The quadrupole moment Θ_xx of isoxazole from energy bounds alone

Isoxazole, C₃H₃NO, is the planar ring O–N–CH–CH–CH, numbered 1 to 5 in that order. The ring atoms lie on a circle in the yz plane, with z pointing from its centre to O1 and numbers increasing from +z towards +y, and outside bonds are radial. It has O1–N2 = 1.38, N2–C3 = 1.31, C3–C4 = 1.43, C4–C5 = 1.37, C5–O1 = 1.33 and C–H = 1.09 Å. Ĥ is the Coulomb Hamiltonian of 6 π electrons (30 more are frozen) in 5 orbitals: π₁² π₂² π₃² of Hartree–Fock (RHF) in cc-pVDZ, and the 2 virtual π combinations closest to the STO-3G space. Its rounded integrals define a finite-basis problem, not the continuum one. Energies are in mEh, with totals counted from E(RHF) = −244.600 Eh. The Fock levels are π₁ −661 (57% on O1), π₂ −429 (40% on C3), π₃ −363 (37% on C4), π₄ 211 (32% on C5) and π₅ 331 (38% on C4). Percentages are uncertified weights of orbitals on atoms and, below, of vectors in excitations i → a of the RHF determinant (only the largest are listed).

ψ is the lowest of 50 ¹A′ states (in Cs), and A is the quadrupole moment Θ_xx, ½Σq(3x² − r²) over all charges q, about the centre of nuclear charge (in ea₀²). Operators are projected on these states. Enclose ⟨A⟩ in ψ from the concavity of the lowest energy of Ĥ + λA, using a sharp floor under the second level and these trial states, found anew at each λ in fixed orbitals: Ritz vectors in the Hartree–Fock determinant's Krylov spaces. Bounds are rounded outwards. Widths are taken from the printed bounds; other table entries, intermediate steps and diagnostics use unrounded values.

As exceptions, the worked example's bounds on ⟨A⟩, its δ, each λ* and ratios quoted in the text come from the printed numbers. The Ritz bound U is rounded up, and Temple's L down.

Shell by shell, RHF gives −9.047 (nuclei and frozen electrons) + 2×0.990 (π₁) + 2×1.107 (π₂) + 2×0.994 (π₃) ≈ −2.87. A's spectrum lies between A₋ = −3.15 and A₊ = 1.56. With ψ as a trial state, the lowest ¹A′ level of Ĥ + λ(A + 2.87) obeys E₀(λ) ≤ E₀(0) + λ(⟨A⟩ + 2.87). So ⟨A⟩ is enclosed by a Ritz bound U ≥ E₀(0) and Temple's L = E − σ²/(β − E) ≤ E₀(±λ), where E and σ are a trial state's mean energy and spread. β is the second level (at λ = 0, 29% π₂ → π₄) rounded down, and is proved by an untimed Cholesky factorization after lifting the lowest state. λ is in mEh per ea₀².

Krylov 4 (4 functions) has U = −52.589. At λ = 50, L = −48.2199 − 15.457²/(318 + 48.2199) ≈ −48.873, so ⟨A⟩ ≥ −2.87 + (−48.873 + 52.589)/50 ≈ −2.80. At λ = −50, L = −59.6216 − 21.354²/(196 + 59.6216) ≈ −61.406, so ⟨A⟩ ≤ −2.87 + (−52.589 + 61.406)/50 ≈ −2.69.
λ | E | σ | β | L | ⟨A⟩
−200 | −108.204 | 52.8 | −34 | −145.792 | ≤ −2.40
−100 | −70.200 | 27.3 | 127 | −73.992 | ≤ −2.65
−50 | −59.622 | 21.4 | 196 | −61.406 | ≤ −2.69
−20 | −55.042 | 18.8 | 235 | −56.260 | ≤ −2.68
−10 | −53.760 | 18.1 | 248 | −54.844 | ≤ −2.64
0 | −52.589 | 17.5 | 260 | −53.564 | –
10 | −51.525 | 16.9 | 272 | −52.407 | ≥ −2.86
20 | −50.560 | 16.4 | 284 | −51.366 | ≥ −2.81
50 | −48.220 | 15.5 | 318 | −48.873 | ≥ −2.80
100 | −45.931 | 15.5 | 371 | −46.505 | ≥ −2.81
200 | −46.143 | 19.2 | 462 | −46.867 | ≥ −2.85

Summed over excited states, the uncertified curvature −E₀″(0) is χ = 2×0.299²/471 (45% π₂ → π₄) + 2×0.194²/543 (36% π₁ → π₄) + 2×0.195²/656 (31% π₁ → π₅) + 2×0.221²/812 (29% π₂ π₃ → π₄ π₅) + … ≈ 0.00111. If the uncertainty δ = U − L(0) = 0.975 and χ stayed constant, ±λ would give a width of 2δ/λ + χλ, which is least, 0.093, at λ* = √(1.950/0.00111) ≈ 42. Of the actual 0.11, rounding aside, about 55% comes from curvature, 31% from the errors of L and the rest from the error of U. Upper bounds E cannot replace L: doing so at λ = ±2 would claim [−2.7594, −2.7573], and miss the true −2.7550.

For each trial space, trying round λ in a range set by λ*, the excitation gap and A's spread, and with the width in units of 0.111, the distance from RHF's −2.866 to the uncertified true −2.755:
trial | dimension | ms each | δ | λ* | best λ tried | lower | upper | width
RHF | 1 | <0.1 | 170 | 550 | 1000, −100 | −3.1 | 0.8 | 35
Krylov 2 | 2 | <0.1 | 20 | 190 | 200, −100 | −2.90 | −2.17 | 6.6
Krylov 4 | 4 | 0.1 | 0.97 | 42 | ±50 | −2.80 | −2.69 | 0.99
Krylov 6 | 6 | 0.2 | 0.075 | 12 | ±10 | −2.768 | −2.740 | 0.25
Krylov 8 | 8 | 0.2 | 0.0022 | 2.0 | ±2 | −2.7572 | −2.7527 | 0.041

From Krylov 4 to Krylov 8, δ shrinks 440-fold and the width 24-fold. The RHF value, −2.86579, is first excluded by Krylov 4, and Krylov 8 proves that correlation in this space raises ⟨A⟩ by 0.1085 to 0.1131 ea₀². ⟨A⟩ is negative, as Krylov 2 is the first to prove. Of the uncertified shift, 0.111, changes of occupation (chiefly π₁ −0.013, π₂ −0.052, π₃ −0.069, π₄ +0.083 and π₅ +0.051) supply 0.114. The other −0.003 is off-diagonal, A_pq times the density matrix, with its largest terms from π₁–π₂ (2×0.398×0.0154 ≈ 0.012), π₃–π₄ (2×0.0851×(−0.0399) ≈ −0.0068) and π₂–π₃ (2×0.187×(−0.0166) ≈ −0.0062).